A contact force in a linear-plus-cubic potential

(a) A particle on the line has H = −d²/dx² − 2δ(x) + V with V = |x|³ + |x|/2 (ħ²/2m = 1). Enclose its lowest energy E₀.
(b) As in (a), with V = |x|³ + 9|x|.

Bounds are rounded outwards (lower ones down, upper ones up). Gaps and percentages come from the rounded numbers as printed.

(a) The ground state is even, so work on x > 0. The energy is ∫(ψ′² + Vψ²) − ψ(0)². Completing the square with any W gives ∫((ψ′ + Wψ)² + Uψ²), with U = V + W′ − W², plus a boundary term. The boundary term is (W(0) − 1)ψ(0)², so W(0) = 1 gives E₀ ≥ inf U.

For W = 1, U = x³ + x/2 − 1, and
  U + 1 = x³ + x/2 ≥ 0
so E₀ ≥ −1.

With W = 1 + ax, inf U is largest near a = 0.437. For W = 1 + x/2, U = x³ + x/2 + 1/2 − (x²/4 + x + 1), and
  U + 11/16 = x³ − x²/4 − x/2 + 3/16 = (x − 1/2)²(x + 3/4) ≥ 0
so E₀ ≥ −11/16 > −0.688.

Upper bound. In this form of the energy a trial state needs no condition at 0. Take ψ = (1 + 3x/2)φ with φ = e^(−9x/4), so that ψ′/φ = −27x/8 − 3/4. Averaging over the normalized φ², ⟨xⁿ⁺¹⟩/⟨xⁿ⟩ = 2(n + 1)/9, so ⟨x⟩ = 2/9, ⟨x²⟩ = 8/81, ⟨x³⟩ = 16/243, ⟨x⁴⟩ = 128/2187 and ⟨x⁵⟩ = 1280/19683. Then
  norm = ⟨9x²/4 + 3x + 1⟩ = 2/9 + 2/3 + 1 = 17/9
  kinetic = ⟨729x²/64 + 81x/16 + 9/16⟩ = 9/8 + 9/8 + 9/16 = 45/16
  potential = ⟨9x⁵/4 + 3x⁴ + 17x³/8 + 3x²/2 + x/2⟩ = 320/2187 + 128/729 + 34/243 + 4/27 + 1/9 = 1577/2187
Also ψ(0)²/∫φ² = 9/2, so E₀ ≤ (45/16 + 1577/2187 − 9/2)/(17/9) < −0.511.

So −0.688 ≤ E₀ ≤ −0.511, a gap of 38% of the height above the sum of min V and the bare contact level (0.461). Numerically (uncertified) E₀ ≈ −0.5392. On the same scale the lower bounds −1.000 and −0.688 miss it by 100% and 32%, and the upper by 6.1%.

(b) The boundary term is (W(0) − 1)ψ(0)², so W(0) = 1 gives E₀ ≥ inf U.

For W = 1, U = x³ + 9x − 1, and
  U + 1 = x³ + 9x ≥ 0
so E₀ ≥ −1.

With W = 1 + ax, inf U is largest near a = 2.09. For W = 1 + 2x, U = x³ + 9x + 2 − (4x² + 4x + 1), and
  U − 1 = x³ − 4x² + 5x = x(x − 2)² + x ≥ 0
so E₀ ≥ 1.

With W = 1 + ax/(x + 2), inf U is largest near a = 5.68. For W = 1 + 91x/(16(x + 2)), U = x³ + 9x + 91/(8(x + 2)²) − (107x + 32)²/(256(x + 2)²), and
  (x + 2)²(U − 11/6) = x⁵ + 4x⁴ + 13x³ − 8107x²/768 + 23x/12 + 1/24 = (x − 3/8)²(x³ + 1279x²/324 + 1232x/81 + 8/27) + 65x⁴/81 + 3163x³/5184 ≥ 0
so E₀ ≥ 11/6 > 1.833.

Upper bound. Take ψ = (1 + 8x/3)φ with φ = e^(−10x/3), so that ψ′/φ = −80x/9 − 2/3. Averaging over the normalized φ², ⟨xⁿ⁺¹⟩/⟨xⁿ⟩ = 3(n + 1)/20, so ⟨x⟩ = 3/20, ⟨x²⟩ = 9/200, ⟨x³⟩ = 81/4000, ⟨x⁴⟩ = 243/20000 and ⟨x⁵⟩ = 729/80000. Then
  norm = ⟨64x²/9 + 16x/3 + 1⟩ = 8/25 + 4/5 + 1 = 53/25
  kinetic = ⟨6400x²/81 + 320x/27 + 4/9⟩ = 32/9 + 16/9 + 4/9 = 52/9
  potential = ⟨64x⁵/9 + 16x⁴/3 + 65x³ + 48x² + 9x⟩ = 81/1250 + 81/1250 + 1053/800 + 54/25 + 27/20 = 99117/20000
Also ψ(0)²/∫φ² = 20/3, so E₀ ≤ (52/9 + 99117/20000 − 20/3)/(53/25) < 1.919.

So 1.833 ≤ E₀ ≤ 1.919, a gap of 3.0% of the height above the sum of min V and the bare contact level (2.89). Numerically (uncertified) E₀ ≈ 1.8926. On the same scale the lower bounds −1.000, 1.000 and 1.833 miss it by 100%, 31% and 2.1%, and the upper by 0.91%.